Ground-state phase diagram of the 4-state Potts model on the Cairo pentagonal lattice

The infinite Cairo pentagonal lattice has sites (0,0), (4,4) of type A and (1,−3), (−3,−1), (3,1), (−1,3) of type B, repeated with periods (8,0) and (0,8), with metric R² = x² + y². Each site has one of 4 colours s, and H = Σ J δ(sᵢ, sⱼ), counting each pair once, with couplings labelled by symmetry class.

class | R² | example | pairs per site
1 | 8 | (5,−1) to (3,1), B–B | 1/3
2 | 10 | (0,0) to (3,1), A–B | 4/3
5 | 32 | (0,0) to (4,4), A–A | 2/3

Bound the ground-state energy per site, E₀, for all real J₁, J₂ and J₅.

With spatial averages P = ⟨δ(sᵢ, sⱼ)⟩, the energy per site is E = (1/3)J₁P₁ + (4/3)J₂P₂ + (2/3)J₅P₅. An inequality that holds in every state of a small cluster can be averaged over all the cluster's symmetry images. That makes it a linear constraint on these moments in any configuration, periodic or not. Below, a, b, c, … are the values on a cluster's sites, in order, and brackets give the classes of their pairs.

On the triangle a (0,0), b (3,1), c (4,4) [ab, bc in class 2; ac in 5], weights 1, −1, 1 give ⟨Σ N²⟩ = 3 − 4P₂ + 2P₅ ≥ 1, or L₁ = 1 − 2P₂ + P₅ ≥ 0. Here N is the total weight of the sites of one colour, and 4 integers with a given sum have the least Σ N² when as equal as possible.
On the 4-site cluster a (0,0), b (−1,3), c (1,5), d (4,4) [bc in 1; ab, cd in 2; da in 5], one of a = b, b ≠ c, c = d, d = a must fail. Their failure rates obey 2(1 − P₂) + (P₁) + (1 − P₅) ≥ 1, or L₂ = 2 + P₁ − 2P₂ − P₅ ≥ 0.

These, with the obvious P₁ ≥ 0, 1 − P₁ ≥ 0, P₂ ≥ 0, P₅ ≥ 0 and 1 − P₅ ≥ 0, enclose a polytope with 9 vertices. As E is linear, its least value at a vertex bounds E₀ from below.

vertex | k with Lₖ = 0 | P₁ | P₂ | P₅ | E
I | 1, 2 | 1 | 1 | 1 | (J₁ + 4J₂ + 2J₅)/3
II | 1 | 1 | 1/2 | 0 | (J₁ + 2J₂)/3
III | – | 1 | 0 | 1 | (J₁ + 2J₅)/3
IV | – | 1 | 0 | 0 | J₁/3
V | 2 | 0 | 1/2 | 1 | (2J₂ + 2J₅)/3
VI | 1 | 0 | 1/2 | 0 | 2J₂/3
VII | – | 0 | 0 | 1 | 2J₅/3
VIII | – | 0 | 0 | 0 | 0
IX | 1, 2 | 0 | 3/4 | 1/2 | (3J₂ + J₅)/3

Periodic structures realize these:
I: colour 1 everywhere.
II: colour 1 where x ≡ 0, 3, 5 mod 8; otherwise colour 2 (6-site cell).
III: colour 1 where x ≡ 3, 5 mod 8; colour 2 for 0, 4; otherwise colour 3 (6-site cell).
IV: colour 1 where x ≡ 4 mod 8; colour 2 for 0; otherwise colour 3 (6-site cell).
V: colour 1 where x ≡ 1 mod 8; colour 2 for 3; otherwise colour 3 (6-site cell).
VI: colour 1 where x ≡ 0, 1, 5 mod 8; otherwise colour 2 (6-site cell).
VII: colour 1 where x ≡ 1 mod 8; colour 2 for 5; colour 3 for 0, 4; otherwise colour 4 (6-site cell).
VIII: colour 1 where x ≡ 0 mod 8; colour 2 for 4; colour 3 for 5, 7; otherwise colour 4 (6-site cell).
IX: colour 1 at (1,−3), (0,0), (−5,1), (3,1), (−1,3), (−4,4); otherwise colour 2, with periods (8,8), (8,−8) (12-site cell).

As all 9 are realized, the bound is always exact. A realized vertex is a ground state wherever no adjacent vertex (in brackets) is lower, for example:
III: J₂ ≥ 0 (I), J₅ ≤ 0 (IV), J₁ ≤ 0 (VII).
IV: J₂ ≥ 0 (II), J₅ ≥ 0 (III), J₁ ≤ 0 (VIII).
V: J₁ + 2J₂ ≥ 0 (I), J₂ ≤ 0 (VII), J₂ ≥ J₅ (IX).
VI: J₁ ≥ 0 (II), J₂ ≤ 0 (VIII), J₂ + J₅ ≥ 0 (IX).
VII: J₁ ≥ 0 (III), J₂ ≥ 0 (V), J₅ ≤ 0 (VIII).
VIII: J₁ ≥ 0 (IV), J₂ ≥ 0 (VI), J₅ ≥ 0 (VII).
IX: J₁ + J₂ + J₅ ≥ 0 (I), J₅ ≥ J₂ (V), J₂ + J₅ ≤ 0 (VI).

The last table starts from the box in which each moment has its own range, and admits the Lₖ by cluster size. It counts the region's vertices and those that a structure realizes. The searches whose results were kept took under 0.01 s, with candidate clusters and inequalities already listed.

inequalities | vertices | realized | relative volume
none | 8 | 5 | 1.41
up to 3 sites | 8 | 7 | 1.06
up to 4 sites | 9 | 9 | 1.00